Closing an energy window from both sides: one S–H σ bond and three lone pairs of the molecule C=C(C)OS

The molecule C₃H₆OS (SMILES C=C(C)OS, with its heavy atoms numbered from the left). Bond lengths in Å: S–H11 1.35. We keep 8 electrons in 7 localized RHF/6-31G orbitals, and freeze the other 40. Filled in the mean field: 1 = sp(O), 2 = σ(S–H11), 3 = sp(S), 4 = p(S). Empty: 5 = σ*(S–H11), 6 = outer p(S), 7 = outer sp(S). Outer orbitals lie beyond the valence shells.

H = Σ h_pq E_pq + ½ Σ (pq|rs)(E_pq E_rs − δ_qr E_ps), where E_pq = a_p†a_q + b_p†b_q, and a and b annihilate up and down electrons. Our bounds are for this finite model, defined by these rounded integrals, with h_pq = h_qp, (pq|rs) = (qp|rs) = (rs|pq) and all others zero. Repulsion integrals under 10 were replaced by their mean field. All energies are in millihartree.
h11 = −3189, h22 = −3319, h33 = −3352, h44 = −3030, h55 = −2562, h66 = −1941, h77 = −1955, h12 = −8, h13 = −1, h14 = −59, h16 = 20, h17 = 47, h23 = −250, h25 = −305, h27 = −48, h35 = −87, h36 = 11, h37 = 391, h46 = 461, h47 = −53, h56 = 4, h57 = −27, h67 = −60
(11|11) = 904, (11|22) = 243, (11|33) = 245, (11|44) = 263, (11|55) = 249, (11|66) = 235, (11|77) = 227, (22|22) = 609, (22|33) = 371, (22|44) = 397, (22|55) = 541, (22|66) = 321, (22|77) = 295, (33|33) = 580, (33|44) = 468, (33|55) = 381, (33|66) = 367, (33|77) = 416, (44|44) = 480, (44|55) = 381, (44|66) = 373, (44|77) = 354, (55|55) = 525, (55|66) = 312, (55|77) = 302, (66|66) = 327, (66|77) = 301, (77|77) = 347
(23|23) = 23, (24|24) = 29, (25|25) = 140, (34|34) = 88, (35|35) = 45, (36|36) = 24, (37|37) = 65, (45|45) = 20, (46|46) = 63, (47|47) = 20, (56|56) = 11, (57|57) = 14, (67|67) = 43
(11|16) = −20, (11|17) = −47, (11|25) = 30, (11|37) = −16, (11|46) = −23, (11|47) = 11, (11|67) = 15, (22|23) = 37, (22|25) = −44, (22|35) = 64, (22|37) = −49, (22|46) = −71, (22|57) = 33, (33|25) = 93, (33|27) = 11, (33|35) = −31, (33|36) = −11, (33|37) = −117, (33|46) = −103, (33|47) = 10, (44|23) = 23, (44|25) = 77, (44|27) = 13, (44|35) = 12, (44|37) = −73, (44|46) = −98, (44|47) = 11, (55|23) = 17, (55|25) = −57, (55|35) = 43, (55|37) = −52, (55|46) = −68, (55|57) = 33, (66|23) = 14, (66|25) = 48, (66|34) = 15, (66|37) = −44, (66|46) = −53, (66|47) = 12, (66|67) = 11, (77|25) = 53, (77|34) = −13, (77|35) = −20, (77|37) = −54, (77|46) = −48, (77|67) = −11
(23|25) = 15, (23|35) = 28, (23|46) = −11, (24|34) = 26, (24|36) = −11, (24|45) = 21, (24|56) = −15, (24|67) = 13, (25|27) = 12, (25|35) = −16, (25|37) = −30, (25|46) = −38, (25|57) = −18, (26|34) = −10, (34|36) = −32, (34|45) = 18, (34|56) = −18, (34|67) = 49, (36|45) = −10, (36|47) = 12, (37|46) = 46, (37|57) = −10, (45|56) = −11, (47|67) = 12, (56|67) = −11

We want a narrow window on the energy E of the lowest singlet. Is the lower bound or the trial state more at fault? The variational 2-RDM (two-electron reduced density matrix) lower bound, or bootstrap, is a semidefinite program. Its unknowns are the one- and two-body moments (expectation values), and it minimizes ⟨H⟩ under conditions that the true state meets. The moments that it finds, the minimizer, need not be those of any state. They can be taken real, and averaged over spin rotations. We start with the sum rules ⟨N⟩ = 8, ⟨E_pq N⟩ = 8⟨E_pq⟩ and ⟨S²⟩ = 0, and with ⟨O†O⟩ ≥ 0 for every O that removes two electrons (the P condition), adds two (Q) or moves one (G). At each step we try further conditions, going on to larger ones, up to a limit, if none gains much. We shortlist them by their results, and from that list keep the cheapest that gains at least nine tenths as much as the best. We then try some larger trial states, and take the smallest that would gain more than that condition did. As if full CI were out of reach, we allow at most 416 coefficients.

For orbital 1, say, α1 = a1†a1, β1 = b1†b1, α1′ = 1 − α1, n1 = E11, m1 = 2 − n1, S1 is its spin, and z1 projects on zero occupation. A configuration lists the number of electrons in each orbital. The upper bound comes from a cheap configuration-interaction (CI) trial state, here CI in the configurations 2222000, 2022200, 2211011, 2121110, 2220020, 2202002, 2112101 and 2202200, at −15566.367. Its main configurations, with their weights rounded down, are 2222000 98.3%, 2022200 0.88%, 2211011 0.18%, 2220020 0.17%, 2121110 0.16%, 2202002 0.10%. We start from the minimizer's likeliest configuration, and add others, now and later, in order of their gains in perturbation theory. Numbers are computed in floating point unless they are called proved. Proved bounds are rounded outwards. Unproved energies and gains can be off by 1 in their last digit, as we round them so that they add up. Working uses the printed numbers, an expectation value given without working uses the unrounded moments, and a 0 may be a small number rounded.

Step 1. P, Q and G give −15571.811, which leaves a gap of 5.444. We show a few of the moments, rounded, in units of 10⁻⁴. We mostly pick ones that differ a lot from the trial state's, or that a test below depends on.
moment | meaning | trial state | minimizer
m2 | holes in σ(S–H11) | 199 | 256
n5 | electrons in σ*(S–H11) | 210 | 285
m2n5 | holes in σ(S–H11) times electrons in σ*(S–H11) | 376 | 489
m3n5 | holes in sp(S) times electrons in σ*(S–H11) | 29 | 112
E32 | an electron from σ(S–H11) to sp(S) | 0 | 74
E52² | a pair from σ(S–H11) to σ*(S–H11) | −1862 | −2029
E53² | a pair from sp(S) to σ*(S–H11) | −462 | −755
Against the trial state, the minimizer changes the terms of H that move no electrons by +8.84. Among the others, it saves most on moving an electron from σ(S–H11) to sp(S) (−2.47), then a pair from σ(S–H11) to σ*(S–H11) (−2.35), then two electrons from σ(S–H11) and sp(S) to σ*(S–H11) (−1.50).
With K = n5 + n6 + n7 electrons excited, ⟨K(K − 1)⟩/⟨K⟩ would be 1 for double excitations alone. It is 1.00 in the trial state and 1.50 in the minimizer, whose excitations come in larger bunches.

Erdahl's T1 condition is ⟨O†O + OO†⟩ ≥ 0 for any sum O of products of three annihilators. The three-body terms cancel. T2 is like T1, but for products of a creator followed by two annihilators. The negative eigenvalues of the whole T1 matrix, over spin orbitals, add up to −444 in those units, with most weight on products of the orbitals 357 (8%), 235 (6%), 245 (5%) and 367 (5%). Those of T2 add up to −2115, led by 2†37 (4%), 3†25 (3%), 5†37 (3%) and 5†25 (3%).

To find the numbered tests, we scan thousands of simple inequalities at the minimizer, and pick a few that it breaks, favouring short ones with a large estimated gain.

(1) This tests the amplitude for moving a pair from sp(S) to σ*(S–H11) with the T2 operators u = b3†a2a5, v = b3†a3a7 and w = b5†a2a3, writing (u,v) for ⟨u†v + vu†⟩.
(u,u) = ⟨α2β3′α5 + α2′β3α5′⟩ = ⟨α2′ − α2′β3′ − α2′α5 + β3′α5⟩ = 128 − 17 − 127 + 27 = 11
(v,v) = ⟨α3β3′α7 + α3′β3α7′⟩ = ⟨α3′ − α3′β3′ − α3′α7 + β3′α7⟩ = 48 − 32 − 33 + 22 = 5
(w,w) = ⟨α2α3β5′ + α2′α3′β5⟩ = ⟨1 − α2′ − α3′ − β5 + α2′α3′ + α2′β5 + α3′β5⟩ = 10000 − 128 − 48 − 142 + 15 + 117 + 27 = 9841
(u,v) = ⟨a3†a7†a5a2⟩ = 2
(u,w) = ⟨−a5†b5†b3a3⟩ = 378
(v,w) = ⟨a7†b5†b3a2⟩ = −75
For O = 20u − 11v − w, (O,O) = 400(11) + 121(5) + 9841 − 440(2) − 40(378) + 22(−75) = −2804, which is impossible. The trial state gives 2986. Mixing in 2804/5790 ≈ 48% of the trial state would repair it, so alone it can close at most that much of the gap.

Braces limit O to some orbitals. Three sets in braces give the orbitals for each of O's three factors. Doublet or quartet limits O to that spin.
A condition's cost is its number of Lagrange multipliers: one for an equation or inequality, and r(r + 1)/2 for each spin block with r rows, which makes 3724 for P, Q and G. Its least eigenvalue is that of its matrix at the current minimizer, in the moments' units, with a row for each distinct product of operators. Its gain is the rise in the bound when we add it and solve again.
To search for good orbitals for a type of condition, we estimate the gains of many choices, solve with up to three of the most promising, and list the best. Other candidates may just take the orbitals of a numbered test. In all we solve with 8 conditions, and list 5.
condition | cost | least eigenvalue | gain
(1) alone | 1 | – | 0.045
(1) with any coefficients | 6 | −5.7 | 0.068
T2 on {2,3}†{2,3}{5,7} | 172 | −8.0 | 0.104
T1 on {2,3,5,7} | 220 | −13 | 0.464
doublet T2 on {2,3,5}†{2,5}{3,5} | 231 | −9.0 | 0.118
We keep T1 on {2,3,5,7}, and the gap falls to 4.980.

We can also lower the upper bound. The trial state has 11 coefficients, one for each spin-adapted configuration, and we try some with more.
trial state | coefficients | fall in energy
the same CI with 2112200 and 2211110 added | 14 | 2.182
CISD (up to two electrons moved from 2222000) | 91 | 3.417
CI with at most two singly occupied orbitals | 245 | −4.567
CISDT (up to three electrons moved from 2222000) | 255 | 3.490
We move to the same CI with 2112200 and 2211110 added, at −15568.549, and the gap falls to 2.798.

Step 2. The unit is now 10⁻⁵.
moment | meaning | trial state | minimizer
m4 | holes in p(S) | 725 | 968
z4 | p(S) empty | 176 | 289
m4n5 | holes in p(S) times electrons in σ*(S–H11) | 186 | 646
S4·S6 | spin correlation of p(S) and outer p(S) | −242 | −286
E54² | a pair from p(S) to σ*(S–H11) | 0 | −4568
⟨K(K − 1)⟩/⟨K⟩ is 1.29, against 1.00 in the trial state.

The negative eigenvalues of T1 add up to −2557, led by 367 (9%), 245 (9%), 357 (6%) and 246 (6%). Those of T2 add up to −11466, led by 3†25 (3%), 6†25 (3%), 5†25 (3%) and 2†37 (3%).

(2) This tests the amplitude for moving two electrons from sp(S) and σ*(S–H11) to p(S) and outer p(S) with the T2 operators u = b4†a3a4, v = b6†a3a6 and w = b5†a4a6.
(u,u) = ⟨α3α4β4′ + α3′α4′β4⟩ = ⟨β4′ + α3′α4′ − α3′β4′ − α4′β4′⟩ = 484 + 87 − 117 − 289 = 165
(v,v) = ⟨α3α6β6′ + α3′α6′β6⟩ = ⟨α6 − α3′α6 + α3′β6 − α6β6⟩ = 444 − 127 + 148 − 247 = 218
(w,w) = ⟨α4β5′α6 + α4′β5α6′⟩ = ⟨α6 + α4′β5 − α4′α6 − β5α6⟩ = 444 + 155 − 402 − 124 = 73
(u,v) = ⟨−a4†b6†b4a6⟩ = −191
(u,w) = ⟨a6†b4†b5a3⟩ = −58
(v,w) = ⟨−a4†b6†b5a3⟩ = 6
For O = 4u + 3v + 2w, (O,O) = 16(165) + 9(218) + 4(73) + 24(−191) + 16(−58) + 12(6) = −546, which is impossible. The trial state gives 302.

T2′ extends T2 by letting each of its two squares add its own single annihilators, on any of the same orbitals, to O.
We solve with 18 conditions, and list 8.
condition | cost | least eigenvalue | gain
T1 on {3,4,7} | 37 | −7.1 | 0.000
quartet T2 on {2,3,5} | 45 | −39 | 0.051
doublet T2 on {4,6}†{3,5}{4,6} | 136 | −44 | 0.040
doublet T2 on {2,3,5}†{2,5}{3,5} | 231 | −29 | 0.025
T2 on {4,5,6}†{3,4}{4,6} | 276 | −50 | 0.048
T2′ on {2,3,5} | 606 | −39 | 0.062
T1 on {3,4,5,6,7} | 875 | −83 | 0.381
quartet T2 on {2,3,4,5,6}†{2,5,6,7}{4,5,6,7} | 1275 | −85 | 0.268
We keep T1 on {3,4,5,6,7}, and the gap falls to 2.417.

trial state | coefficients | fall in energy
the same CI with 2220002 and 2220200 added | 16 | 0.489
the same CI with 2220002, 2220200, 2202020 and 2022101 added | 18 | 0.942
CI with a fixed number of electrons in each group of orbitals (2 in {1}, 2 in {2,5}, 2 in {3,7}, 2 in {4,6}) | 37 | −2.682
multireference CISD (up to two electrons moved from 2222000 or 2022200) | 148 | 1.493
We move to the same CI with 2220002 and 2220200 added, at −15569.038, and the gap falls to 1.928.

Step 3. The unit is now 10⁻⁴.
moment | meaning | trial state | minimizer
n6 | electrons in outer p(S) | 72 | 89
m4n5 | holes in p(S) times electrons in σ*(S–H11) | 28 | 66
n5n6 | electrons in σ*(S–H11) times electrons in outer p(S) | 19 | 52
E63² | a pair from sp(S) to outer p(S) | 0 | −307
E73E64 | electrons from sp(S) to outer sp(S) and from p(S) to outer p(S) | −814 | −885
Against the trial state, the minimizer changes the terms of H that move no electrons by +3.80. Among the others, it saves most on moving a pair from sp(S) to outer p(S) (−0.74), then two electrons from sp(S) and p(S) to outer p(S) and outer sp(S) (−0.68), then a pair from σ(S–H11) to σ*(S–H11) (−0.65).
⟨K(K − 1)⟩/⟨K⟩ is 1.21, against 1.00 in the trial state.

The negative eigenvalues of T1 add up to −134, led by 245 (12%), 367 (8%), 256 (7%) and 456 (5%). Those of T2 add up to −659, led by 6†25 (4%), 5†25 (3%), 4†25 (3%) and 5†45 (3%).

We can ask that a few orbitals have a positive reduced density matrix, with only the electron numbers and spins that the other orbitals can complete. Its higher moments are new unknowns, shared with any other condition on those orbitals. A density matrix has a row for each allowed state. Higher moments are chosen to make the least eigenvalue as large as possible, even where kept conditions share them.
We solve with 16 conditions, and list 8.
condition | cost | least eigenvalue | gain
density matrices of {1,2,3}, {2,3,5}, {2,5,7} and {4,6,7} | 420 | −0.13 | 0.072
T1 on {2,3,4,5,6} | 875 | −8.2 | 0.170
density matrix of {2,3,5,7} | 902 | −0.10 | 0.288
quartet T2 on {2,3,4,5,6}†{2,5,6,7}{4,5,6,7} | 1275 | −9.0 | 0.160
T2 on {2,3,5,7}†{4,6}{2,3,5} | 1476 | −9.6 | 0.168
doublet T2 on {3,4,5,6}†{2,3,5}{2,3,4,5} | 1830 | −8.4 | 0.069
T1 on {2,3,4,5,6,7} | 2695 | −9.3 | 0.453
T2 on {2,3,4,5}†{2,4,5}{3,4,5,6} | 3906 | −9.5 | 0.114
We keep T1 on {2,3,4,5,6,7}, and the gap falls to 1.475.

trial state | coefficients | fall in energy
the same CI with 2202020, 2022101, 2011211 and 2212001 added | 21 | 0.659
CI with no singly occupied orbital (DOCI) | 35 | −9.633
multireference CISD (up to two electrons moved from 2222000 or 2022200) | 148 | 1.004
CISDT (up to three electrons moved from 2222000) | 255 | 0.819
We move to the same CI with 2202020, 2022101, 2011211 and 2212001 added, at −15569.697, and the gap falls to 0.816.

Step 4.
moment | meaning | trial state | minimizer
m4 | holes in p(S) | 81 | 92
n5 | electrons in σ*(S–H11) | 274 | 286
n6 | electrons in outer p(S) | 75 | 84
E52² | a pair from σ(S–H11) to σ*(S–H11) | −1982 | −2012
E52E64 | electrons from σ(S–H11) to σ*(S–H11) and from p(S) to outer p(S) | 806 | 851

The negative eigenvalues of T1 add up to −2, led by 166 (13%), 167 (9%), 367 (6%) and 446 (6%). Those of T2 add up to −80, led by 3†34 (4%), 2†25 (4%), 5†25 (4%) and 3†36 (4%).

Three-positivity is ⟨O†O⟩ ≥ 0 for every O with terms of degree one and three, with the three-body moments as new unknowns.
We solve with 10 conditions, and list 6.
condition | cost | least eigenvalue | gain
density matrix of {2,3,5,7} | 902 | −0.03 | 0.074
three-positivity on {2,3,5} | 1094 | −0.09 | 0.005
density matrices of {1,3,4,6} and {2,3,5,7} | 1804 | −0.03 | 0.080
T1 on {1,3,4,5,6,7} | 2695 | −0.02 | 0.000
all of T1 | 6958 | −0.22 | 0.008
quartet T2 on {2,3,4,5,6,7}†{1,3,4,5,6,7}{2,3,4,5,6,7} | 8001 | −1.2 | 0.092
We keep quartet T2 on {2,3,4,5,6,7}†{1,3,4,5,6,7}{2,3,4,5,6,7}, and the gap falls to 0.724.

trial state | coefficients | fall in energy
the same CI with 2020220 and 2002202 added | 23 | 0.127
the same CI with 2020220, 2002202, 2110121 and 2212100 added | 26 | 0.189
the same CI with 2020220, 2002202, 2110121, 2212100, 2112002, 2121011, 2122100 and 2101112 added | 32 | 0.305
CISDT (up to three electrons moved from 2222000) | 255 | 0.160
We move to the same CI with 2020220 and 2002202 added, at −15569.824, and the gap falls to 0.597.

Step 5. The unit is now 10⁻⁵.
moment | meaning | trial state | minimizer
m3 | holes in sp(S) | 818 | 889
m4 | holes in p(S) | 823 | 904
n6 | electrons in outer p(S) | 764 | 832
E52E64 | electrons from σ(S–H11) to σ*(S–H11) and from p(S) to outer p(S) | 8142 | 8547
E73E64 | electrons from sp(S) to outer sp(S) and from p(S) to outer p(S) | −8447 | −8775
Against the trial state, the minimizer changes the terms of H that move no electrons by +1.65. Among the others, it saves most on moving two electrons from sp(S) and p(S) to outer p(S) and outer sp(S) (−0.31), then two electrons from σ(S–H11) and p(S) to σ*(S–H11) and outer p(S) (−0.31), then an electron from σ(S–H11) to sp(S) (−0.29).

The negative eigenvalues of T1 add up to −2, led by 167 (14%), 255 (11%), 347 (8%) and 357 (7%). Those of T2 add up to −158, led by 2†25 (13%), 5†25 (12%), 6†46 (4%) and 3†25 (4%).

condition | cost | least eigenvalue | gain
density matrices of {1,3,4,6} and {2,3,5,7} | 1804 | −0.10 | 0.030
density matrices of {1,2,3,4} and {2,3,5,7} | 1804 | −0.10 | 0.030
all of T1 | 6958 | −0.27 | 0.002
quartet T2 | 10878 | −0.24 | 0.001
three-positivity on {2,3,4,5,6} | 21330 | −4.9 | 0.050
We keep three-positivity on {2,3,4,5,6}, and the gap falls to 0.547.

trial state | coefficients | fall in energy
the same CI with 2110121 and 2212100 added | 26 | 0.062
the same CI with 2110121, 2212100, 2112002 and 2121011 added | 29 | 0.117
multireference CISD (up to two electrons moved from 2222000 or 2022200) | 148 | 0.218
multireference CISD (up to two electrons moved from 2222000, 2022200 or 2211011) | 301 | 0.345
We move to the same CI with 2110121 and 2212100 added, at −15569.886, and the gap falls to 0.485.

We stop here, as the conditions' gains have become small next to their total so far.

These five additions cost 33121. Leaving out each addition in turn would lose 0.000, 0.000, 0.011, 0.024 and 0.050. So T1 on {3,4,5,6,7}, for one, could now be dropped. For comparison, with the last trial state, P, Q and G would leave 0.619 with all of T1 at a cost of 6958, or 0.340 with all of T2′ at a cost of 74781.

For the conditions that we kept, the Lagrange multipliers write H as a constant plus terms with nonnegative expectation values (a sum-of-squares certificate, too long to print). Rounding them and the trial state, checking in exact arithmetic and rounding the result outwards proves −15570.372 ≤ E ≤ −15569.885.
Evaluating the certificate in the trial state shows where the remaining gap is, rounded so as to add up: 0.033 in P, 0.033 in Q, 0.238 in G, 0.034 in T1 on {2,3,4,5,6,7}, 0.082 in quartet T2 on {2,3,4,5,6,7}†{1,3,4,5,6,7}{2,3,4,5,6,7} and 0.065 in three-positivity on {2,3,4,5,6}. The other conditions have under 0.001 each. Full CI, which is affordable here, gives −15570.203, so 0.317 of the gap is the trial state's own error.